Shooting with a truncated series for a quadratic-plus-quartic potential in three dimensions

(a) A particle in three dimensions has H = −∇² + V with V = r⁴ + r² (ħ²/2m = 1). E₀ is its lowest energy with angular momentum ℓ = 1. Enclose E₀ with a few terms of a Taylor series.
(b) As in (a), with V = r⁴ + 2r².
(c) As in (a), with V = r⁴ + 9r².

(a) Writing ψ = rYf(r), with Y a spherical harmonic, makes f a radial function in 5 dimensions, with ∇²f = f″ + 4f′/r and weight r⁴.

Solve (H − E)Pφ = 0 by a series P = Σcₙrⁿ with c₀ = 1, and cut it off, leaving (H − E)Pφ = Rφ. If P > 0 and R ≥ 0, Barta's inequality gives E₀ ≥ E. If R ≤ 0 up to a first zero of P, then Pφ cut off there is a trial state, and E₀ ≤ E.

With E = 15/2 and φ = e^(−5r²/4), n(n + 3)cₙ = (5n − 5)cₙ₋₂ − (21/4)cₙ₋₄ + cₙ₋₆. So c₂ = 5/10 = 1/2 and c₄ = (15/2 − 21/4)/28 = 9/112. Stopping there,
  P = 9r⁴/112 + r²/2 + 1 > 0
  R = 9r⁸/112 + 5r⁶/64 + 43r⁴/112 ≥ 0
so E₀ ≥ 15/2 = 7.5.

With E = 17/2 and φ = e^(−5r²/4), n(n + 3)cₙ = (5n − 6)cₙ₋₂ − (21/4)cₙ₋₄ + cₙ₋₆. So c₂ = 4/10 = 2/5, c₄ = (28/5 − 21/4)/28 = 1/80 and c₆ = (3/10 − 21/10 + 1)/54 = −2/135. Stopping there,
  P(3) = 1 + 18/5 + 81/80 − 54/5 < 0
  −R = 2r¹⁰/135 − 13r⁸/144 + 1463r⁶/8640 = (2/135)r⁶(r² − 195/64)² + 8791r⁶/276480 ≥ 0 up to r = 3
so E₀ ≤ 17/2 = 8.5.

So 7.50 ≤ E₀ ≤ 8.50, a gap of 12% of the height above the bottom of the well. Numerically (uncertified) E₀ ≈ 8.380. On the same scale the lower bound misses it by 11%, and the upper by 1.4%.

(b) With E = 9 and φ = e^(−3r²/4), n(n + 3)cₙ = (3n − 15/2)cₙ₋₂ − (1/4)cₙ₋₄ + cₙ₋₆. So c₂ = (−3/2)/10 = −3/20, c₄ = (−27/40 − 1/4)/28 = −37/1120 and c₆ = (−111/320 + 3/80 + 1)/54 = 221/17280. Stopping there,
  P = 221r⁶/17280 − 37r⁴/1120 − 3r²/20 + 1 = (r² − 4)²(221r²/17280 + 1/16) + 41r⁴/6048 + 157r²/1080 > 0
  R = 221r¹⁰/17280 − 17531r⁸/483840 + 5587r⁶/80640 = (221/17280)r⁶(r² − 2)² + 2407r⁸/161280 + 877r⁶/48384 ≥ 0
so E₀ ≥ 9.

With E = 10 and φ = e^(−r²), n(n + 3)cₙ = (4n − 8)cₙ₋₂ − 2cₙ₋₄ + cₙ₋₆. So c₂ = 0/10 = 0 and c₄ = (−2)/28 = −1/14. Stopping there,
  P(3) = 1 − 81/14 < 0
  −R = r⁸/14 − r⁶/7 + r⁴/7 = (1/14)r⁴(r² − 1)² + r⁴/14 ≥ 0 up to r = 3
so E₀ ≤ 10.

So 9.00 ≤ E₀ ≤ 10.00, a gap of 10% of the height above the bottom of the well. Numerically (uncertified) E₀ ≈ 9.545. On the same scale the lower bound misses it by 5.7%, and the upper by 4.8%.

(c) With E = 63/4 and φ = e^(−2r²), n(n + 3)cₙ = (8n − 47/4)cₙ₋₂ − 7cₙ₋₄ + cₙ₋₆. So c₂ = (17/4)/10 = 17/40 and c₄ = (1377/160 − 7)/28 = 257/4480. Stopping there,
  P = 257r⁴/4480 + 17r²/40 + 1 > 0
  R = 257r⁸/4480 + 3r⁶/128 + 1873r⁴/17920 ≥ 0
so E₀ ≥ 63/4 = 15.75.

With E = 16 and φ = e^(−3r²/2), n(n + 3)cₙ = (6n − 13)cₙ₋₂ + cₙ₋₆. So c₂ = (−1)/10 = −1/10, c₄ = (−11/10)/28 = −11/280 and c₆ = (−253/280 + 1)/54 = 1/560. Stopping there,
  P(3) = 1 − 9/10 − 891/280 + 729/560 < 0
  −R = −r¹⁰/560 + 11r⁸/280 + 3r⁶/80 = r⁸(11/280 − r²/560) + 3r⁶/80 ≥ 0 up to r = 3
so E₀ ≤ 16.

So 15.750 ≤ E₀ ≤ 16.000, a gap of 1.6% of the height above the bottom of the well. Numerically (uncertified) E₀ ≈ 15.8659. On the same scale the lower bound misses it by 0.73%, and the upper by 0.85%.